Temple and Lehmann bounds for a sum of two powers in the s wave

In the continuum in three dimensions, H = −∇² + V(r) (ħ = 1, mass ½), with V(r) = √r − 4/r. Bound the lowest level E with ℓ = 0, using N-term polynomials in r times r e^(−2r) or in r² times r e^(−1.25r²) as reduced radial functions. Errors are relative to the kinetic energy.

Bounds are rounded outwards (lower ones down, upper ones up), and Temple's parameter ρ is rounded down. Errors and the gap come from the printed numbers.

Temple's bound, E ≥ ⟨H⟩ − σ²/(ρ − ⟨H⟩) with σ² = ⟨H²⟩ − ⟨H⟩², follows from (H − E)(H − ρ) ≥ 0. It needs a ρ above ⟨H⟩ and no higher than the rest of this sector's spectrum. Interval arithmetic shows V ≥ 1.896 − 5.01/r. That Coulomb potential, a constant plus −b/r with b = 5.01, adds −b²/(2n + 2)² to that constant for n nodes. It therefore has its second level at 1.896 − (5.01/4)² ≈ 0.327, so take ρ = 0.3. For reference, node counting gives −3.18089925 < E < −3.18089924, with a kinetic energy near 4.39. The tables give the N-term Ritz upper bound, that state's variance and Temple bound, and Lehmann's lower bound. Brackets give errors from the middle of the node count's interval.

For u = r e^(−2r), Hu/u = √r − 4. ⟨√r⟩ = 15√π/32 ≈ 0.830838, so ⟨H⟩ ≈ −3.169162. The square is 16 − 8√r + r, so ⟨H²⟩ ≈ 16.00000 − 6.64670 + 0.75000 ≈ 10.10330 and σ² ≈ 0.05971. Temple subtracts 0.05971/3.469 ≈ 0.01721.
With u normalized and ru added, the matrices of 1, H and H² are S ≈ [[1, 0.75], [0.75, 0.75]], H ≈ [[−3.16916, −2.27302], [−2.27302, −1.18214]] and G ≈ [[10.1033, 7.59881], [7.59881, 16.8872]]. From the unrounded entries, Ritz's equation is λ² + 0.7972817λ − 7.574398 ≈ 0. Lehmann's bound, the best Temple bound in the span, is the root below ρ of det(G − ρH − λ(H − ρS)), here λ² − 25.02695λ − 89.82230 ≈ 0.
N | Ritz | its σ² | its Temple bound | Lehmann
1 | −3.1691 (0.27%) | 0.0597 | −3.1864 (0.13%) | −3.1864 (0.13%)
2 | −3.1795 (0.032%) | 0.0819 | −3.204 (0.53%) | −3.1840 (0.071%)
3 | −3.18078 (0.0027%) | 0.00936 | −3.1835 (0.059%) | −3.18121 (0.0071%)
4 | −3.1808951 (0.000094%) | 0.000760 | −3.18112 (0.0050%) | −3.180938 (0.00088%)
6 | −3.18089911 (3.1×10⁻⁶%) | 0.0000798 | −3.180923 (0.00054%) | −3.1809042 (0.00011%)
At N = 6 (60 ms), the Ritz state's innermost 1% of probability carries 94% of σ², and its outermost 1% carries under 1%. The node count's ρ = 0.58 would take Lehmann's bound to −3.1809038 (0.00010%).

For u = r e^(−1.25r²), Hu/u = −4/r + 7.5 + √r − 6.25r². ⟨1/r⟩ = √10/√π ≈ 1.784124, ⟨√r⟩ ≈ 0.8247363 and ⟨r²⟩ = 3/5 = 0.6, so ⟨H⟩ ≈ −2.56176. The square is 16/r² − 60/r − 8/√r + 56.25 + 15√r + 51r − 93.75r² − 12.5r^(5/2) + 39.0625r⁴, so ⟨H²⟩ ≈ 80.00 − 107.05 − 10.29 + 56.25 + 12.37 + 36.40 − 56.25 − 7.22 + 23.44 ≈ 27.65 and σ² ≈ 21.09. Temple subtracts 21.09/2.862 ≈ 7.369.
Adding r²u gives S ≈ [[1, 0.6], [0.6, 0.6]], H ≈ [[−2.56176, −1.52728], [−1.52728, 0.00136809]] and G ≈ [[27.6523, 8.28556], [8.28556, 11.6911]]. From the unrounded entries, Ritz's equation is λ² − 1.23772λ − 9.73374 ≈ 0. Lehmann's is λ² − 3.60989λ − 106.426 ≈ 0.
N | Ritz | its σ² | its Temple bound | Lehmann
1 | −2.56 (14%) | 21.1 | −9.94 (154%) | −9.94 (154%)
2 | −2.5618 (14%) | 21.20 | −9.97 (155%) | −8.67 (125%)
3 | −2.908 (6.2%) | 20.04 | −9.16 (136%) | −6.75 (81%)
4 | −2.9280 (5.8%) | 20.855 | −9.39 (141%) | −6.41 (74%)
6 | −3.02 (3.7%) | 20.64 | −9.24 (138%) | −5.55 (54%)
8 | −3.07 (2.5%) | 20.2 | −9.07 (134%) | −5.08 (43%)
At N = 8 (90 ms), the Ritz state's innermost 1% of probability carries 82% of σ², and its outermost 1% carries 1%.

With ρ = 0.3, the tables give at best −3.1809042 ≤ E ≤ −3.18089911, a gap of 0.00012%.